Sturmian bounds for H₁₂¹¹⁺ as a 6-pointed star

Nuclei 1–6 (charge 1) are at height z = 0, 0.6 from the z axis, at azimuths 0°, 60°, …, 300°; nuclei 7–12 (charge 1) are at height z = 0, 0.84 from the z axis, at azimuths 30°, 90°, …, 330°. They are held fixed. An electron in ℝ³, at distances r₁, …, r₁₂ from them, has H = −½Δ − 1/r₁ − … − 1/r₁₂ in atomic units. We enclose its ground energy E.

Bounds are rounded outwards (lower ones down, upper ones up), and the ratios Mv/v up for E's lower bound and down for its upper one. Gaps and percentages of −E come from the printed bounds.

The point group D₆h makes the sites within {1–6} and {7–12} equivalent. The table gives the distances Rᵢⱼ, the potential of the other charges Zⱼ, and ⟨H⟩ (rounded up) in each nucleus's own 1s orbital. Distances, overlaps and matrices are shown rounded, but used unrounded.
site | to 1–6 | to 7–12 | Σ Zⱼ/Rᵢⱼ | 1s energy
1 | 0.6 (×2), 1.04 (×2), 1.2 | 0.439 (×2), 1.03 (×2), 1.39 (×2) | 14.0 | −8.82
7 | 0.439 (×2), 1.03 (×2), 1.39 (×2) | 0.84 (×2), 1.45 (×2), 1.68 | 12.3 | −8.28
Site 1 gives E ≤ −8.82, and merging all 12 units of charge gives E ≥ −72.

In the inner product of −½Δ + k²/2, k/rᵢ = Σₙ Pᵢₙ/n, where Pᵢₙ projects on the n² Sturmians of shell n about site i (hydrogen orbitals, all with exponent k). So H ≥ −k²/2 exactly when K = Σ ZᵢPᵢₙ/n is at most k (Birman–Schwinger). Past shell N, replacing 1/n by 1/(N+1) raises K and gives a lower bound on E, while replacing it by 0 gives an upper bound. As Σₙ Pᵢₙ = 1, either leaves a finite matrix.

For N = 1, K ≤ 6 + ½Σ ZᵢPᵢ₁, and that sum's nonzero eigenvalues are those of Mᵢⱼ = S(Rᵢⱼ)Zⱼ, with the overlap S(R) = (1+kR)e^(−kR). For a positive v, the top one lies between the least and greatest (Mv)ᵢ/vᵢ (Collatz–Wielandt). At k = 6.9, S(0.439) = 0.195, S(0.6) = 0.082, S(0.84) = 0.021, S(1.03) = 0.0066, S(1.04) = 0.0063, S(1.2) = 0.0024, S(1.39) = 0.00071 and the rest are under 0.0005. Here are M, with its columns summed over equivalent sites, and a v:
M | 1–6 | 7–12 | v | Mv/v
1 | 1.179 | 0.404 | 1 | 1.583
7 | 0.404 | 1.042 | 1 | 1.447
So K ≤ 6 + 1.583/2 ≤ 6.9, and E ≥ −23.805.
For the upper bound, K ≥ Σ ZᵢPᵢ₁. At k = 3.3, S(0.439) = 0.575, S(0.6) = 0.411, S(0.84) = 0.236, S(1.03) = 0.146, S(1.04) = 0.144, S(1.2) = 0.095, S(1.39) = 0.057, S(1.45) = 0.048 and S(1.68) = 0.026. Here are M, with its columns summed over equivalent sites, and a v:
M | 1–6 | 7–12 | v | Mv/v
1 | 2.205 | 1.556 | 4 | 3.371
7 | 1.556 | 1.593 | 3 | 3.667
So K reaches 3.371 ≥ 3.3, and E ≤ −5.445.

For N = 2, K ≤ 4 + Σ Zᵢ(2Pᵢ₁/3 + Pᵢ₂/6). The ground state is positive, hence symmetric, which leaves 6 functions: the 1s, the 2s and the 2p that points away from the centroid, each summed over equivalent sites and divided by the root of their number. With w = kR, overlaps along a bond are e^(−w) times −2w²/3 (1s, 2s), 1+w−2w²/3+w³/3 (2s, 2s), 2w(1+w)/3 (1s, facing 2p), w(1+w−w²)/3 (2s, facing 2p), 1+w−w³/3 (parallel 2pσ) and 1+w+w²/3 (2pπ). At k = 5.6, let G be the Gram matrix, and d be 5.6 − 4 divided by 2Zᵢ/3 or Zᵢ/6. Then G ≤ diag(d) proves K ≤ k.
G | 1s on 1–6 | 2s on 1–6 | 2p on 1–6 | 1s on 7–12 | 2s on 7–12 | 2p on 7–12 | d
1s on 1–6 | 1.353 | −0.693 | −0.517 | 0.641 | −0.860 | −0.876 | 2.4
2s on 1–6 | −0.693 | 2.050 | 0.641 | −0.860 | 1.156 | 0.631 | 9.6
2p on 1–6 | −0.517 | 0.641 | 1.969 | 0.152 | 0.185 | 0.895 | 9.6
1s on 7–12 | 0.641 | −0.860 | 0.152 | 1.109 | −0.298 | −0.192 | 2.4
2s on 7–12 | −0.860 | 1.156 | 0.185 | −0.298 | 1.568 | 0.331 | 9.6
2p on 7–12 | −0.876 | 0.631 | 0.895 | −0.192 | 0.331 | 1.410 | 9.6
diag(d) − G has the positive pivots 1.05, 7.09, 7.24, 0.649, 4.67 and 2.91, so E ≥ −15.68.

More shells, with k tuned, give these bounds in interval arithmetic. Only functions invariant under D₆h are needed, as the ground state is positive.
N | functions | tail 12/(N+1) | lower | upper | gap/(−E) | time
1 | 2 | 6 | −23.0 | −5.7 | 126% | 30 ms
2 | 6 | 4 | −15.6 | −9.2 | 47% | 20 ms
3 | 14 | 3 | −14.1 | −11.8 | 17% | 20 ms
4 | 26 | 12/5 | −13.81 | −13.18 | 4.6% | 20 ms
6 | 68 | 12/7 | −13.734 | −13.652 | 0.60% | 30 ms
8 | 140 | 4/3 | −13.723 | −13.699 | 0.17% | 50 ms
12 | 406 | 12/13 | −13.7182 | −13.7125 | 0.042% | 0.2 s
16 | 888 | 12/17 | −13.7171 | −13.7146 | 0.018% | 1.3 s
20 | 1650 | 4/7 | −13.7167 | −13.7152 | 0.011% | 5.1 s
From N = 12 to 20 the gap falls like N^−2.6. The upper bound passes site 1's −8.82 by N = 2. An uncertified Ritz calculation in 552 Gaussians gives −13.7153.

A cut only misprices the weight beyond it. Here, uncertified, are the N = 20 trial state's weights ⟨Pᵢₙ⟩ in percent, the Gaussians' ⟨1/rᵢ⟩ = −∂E/∂Zᵢ, and the same derivative of the N = 2 lower bound.
site | n=1 | 2 | 3 | 4 | 5 | n>5 | ⟨1/rᵢ⟩ | at N=2
1 | 18.1 | 32.1 | 28.9 | 14.8 | 4.0 | 2.1 | 1.54 | 2.01
7 | 8.2 | 23.9 | 30.9 | 22.1 | 9.9 | 5.0 | 1.22 | 1.77
So ⟨−½Δ⟩ ≈ −13.72 + 6×1.54 + 6×1.22 ≈ 2.8. Cutting only some sites from 16 shells to 2 drops the lower bound from −13.72 to −14.64 for {7–12} (6.7% of −E) and −14.22 for {1–6} (3.6%).

Taking one nucleus away, with the others fixed, releases its repulsion less the rise in E:
removed | N | new E | repulsion lost | net energy released
1 | 9 | [−12.370, −12.355] | [14.0217, 14.0218] | [12.660, 12.677]
7 | 9 | [−12.617, −12.602] | [12.2814, 12.2815] | [11.166, 11.184]
Losing nucleus 1 provably releases most among these.